Quantum Max Cut on a graph with 7 vertices and 12 edges

On 7 qubits, hᵢⱼ = (1 − SWAPᵢⱼ)/2 projects on a singlet. Bound the top eigenvalue λ of Σ hᵢⱼ over the 12 edges 1–2, 1–6, 2–3, 2–5, 3–4, 3–5, 3–6, 4–5, 4–6, 5–6, 5–7, 6–7.

Bounds are rounded outwards (lower ones down, upper ones up). Percentages come from the printed bounds, and the share of λ that the matching achieves is rounded down.

Any state's score bounds λ from below. A maximum cut, {1,3,5,7} | {2,4,6}, misses 3–5, 4–6, 5–7, and scores 9/2 as a product state. Singlets on the matching 1–6, 3–4, 5–7 leave 1/4 on the other edges, and score 3 + 9/4 = 5.25.

From above, a star of d edges has Σh ≤ (d+1)/2, so the positive parts of 2⟨h⟩ − 1 form a fractional matching. Its dual, yᵢ + yⱼ ≥ 1 with y = 1/2 on every vertex, gives λ ≤ (12 + 3.5)/2 = 7.75.

Squares of Hermitian operators are nonnegative, and expand by h² = h and {hᵢⱼ, hᵢₖ} = (hᵢⱼ + hᵢₖ − hⱼₖ)/2.
  (7 − 4h₁₂ − 5h₁₆)² = 49 − 30h₁₂ − 35h₁₆ − 10h₂₆, weight 2
  (8 − 4h₁₂ − 5h₂₃ − 3h₂₅)² = 64 − 32h₁₂ − 37.5h₂₃ − 25.5h₂₅ − 10h₁₃ − 6h₁₅ − 7.5h₃₅, weight 5
  (6 − 3(h₂₃ + h₃₄ + h₃₅) − 2h₃₆)² = 36 − 15(h₂₃ + h₃₄ + h₃₅) − 11h₃₆ − 4.5(h₂₄ + h₂₅ + h₄₅) − 3(h₂₆ + h₄₆ + h₅₆), weight 1
  (9 − 3(h₂₅ + h₃₅) − 5h₄₅ − 2h₅₆ − 4h₅₇)² = 81 − 24(h₂₅ + h₃₅) − 35h₄₅ − 17h₅₆ − 30h₅₇ − 4.5h₂₃ − 7.5(h₂₄ + h₃₄) − 3(h₂₆ + h₃₆) − 6(h₂₇ + h₃₇) − 5h₄₆ − 10h₄₇ − 4h₆₇, weight 4
  (6 − 3h₁₆ − 2(h₃₆ + h₄₆ + h₆₇) − h₅₆)² = 36 − 16.5h₁₆ − 12(h₃₆ + h₄₆ + h₆₇) − 6.5h₅₆ − 3(h₁₃ + h₁₄ + h₁₇) − 1.5h₁₅ − 2(h₃₄ + h₃₇ + h₄₇) − (h₃₅ + h₄₅ + h₅₇), weight 9
  (3 − 2(h₃₄ + h₃₅ + h₄₅))² = 9 − 6(h₃₄ + h₃₅ + h₄₅), weight 11
  (3 − 2(h₃₄ + h₃₆ + h₄₆))² = 9 − 6(h₃₄ + h₃₆ + h₄₆), weight 15
  (3 − 2(h₅₆ + h₅₇ + h₆₇))² = 9 − 6(h₅₆ + h₅₇ + h₆₇), weight 15
The weighted sum is ≥ 0, with constant 2×49 + 5×64 + 36 + 4×81 + 9×36 + 11×9 + 15×9 + 15×9 = 1471. Dropping non-edges, each coefficient of −h should reach 220:
  1–2: 2×30 + 5×32 = 220
  1–6: 2×35 + 9×16.5 = 218.5, short by 1.5
  2–3: 5×37.5 + 15 + 4×4.5 = 220.5
  2–5: 5×25.5 + 4.5 + 4×24 = 228
  3–4: 15 + 4×7.5 + 9×2 + 11×6 + 15×6 = 219, short by 1
  3–5: 5×7.5 + 15 + 4×24 + 9×1 + 11×6 = 223.5
  3–6: 11 + 4×3 + 9×12 + 15×6 = 221
  4–5: 4.5 + 4×35 + 9×1 + 11×6 = 219.5, short by 0.5
  4–6: 3 + 4×5 + 9×12 + 15×6 = 221
  5–6: 3 + 4×17 + 9×6.5 + 15×6 = 219.5, short by 0.5
  5–7: 4×30 + 9×1 + 15×6 = 219, short by 1
  6–7: 4×4 + 9×12 + 15×6 = 214, short by 6
Since h ≤ 1, λ ≤ (1471 + 10.5)/220 < 6.7341.

Diagonalization certifies 6.19812 ≤ λ ≤ 6.19813. Measured from the lower end, the stars are 25% off and these squares 8.6%. At level k of a hierarchy, a semidefinite program finds the best sum of squares of degree-k polynomials in Paulis or swaps:
  Pauli level 1 (21 moments): λ ≤ 8.1158, 31% off
  swap level 1 (126 moments): λ ≤ 6.2708, 1.2% off
  Pauli level 2 (126 moments): λ ≤ 6.2195, 0.34% off
  swap level 2 (231 moments, 2 s): λ ≤ 6.19813, <0.001% off

Uncertified ⟨h⟩ at swap level 1 (in brackets, the top eigenstate): 0.70 (0.68) on 1–2, 0.70 (0.71) on 1–6, 0.71 (0.74) on 2–3, 0.46 (0.44) on 2–5, 0.52 (0.40) on 3–4, 0.16 (0.16) on 3–5, 0.59 (0.63) on 3–6, 0.72 (0.80) on 4–5, 0.29 (0.29) on 4–6, 0.23 (0.25) on 5–6, 0.65 (0.60) on 5–7, 0.53 (0.50) on 6–7. The relaxation puts 7.641 on the 21 pairs within {1…7}, where a total spin ≥ 1/2 allows (7 − 1)(7 + 3)/8 = 7.5. That constraint alone gives 6.2475, closing 32% of the gap.

Total spin 7/2 scores 0. For each lower total spin S, the top eigenvalue, and its bound from swap level 1 with ⟨hS²⟩ = S(S+1)⟨h⟩ imposed:
  S = 5/2, irrep [6,1], dimension 7 − 1 = 6: 3.201; bound 3.202
  S = 3/2, irrep [5,2], dimension 21 − 7 = 14: 5.288; bound 5.305
  S = 1/2, irrep [4,3], dimension 35 − 21 = 14: 6.198; bound 6.236
Only S = 1/2 has a bound reaching λ.

By the printed squares alone, the matching achieves 5.25/6.7341 ≥ 77.9% of λ.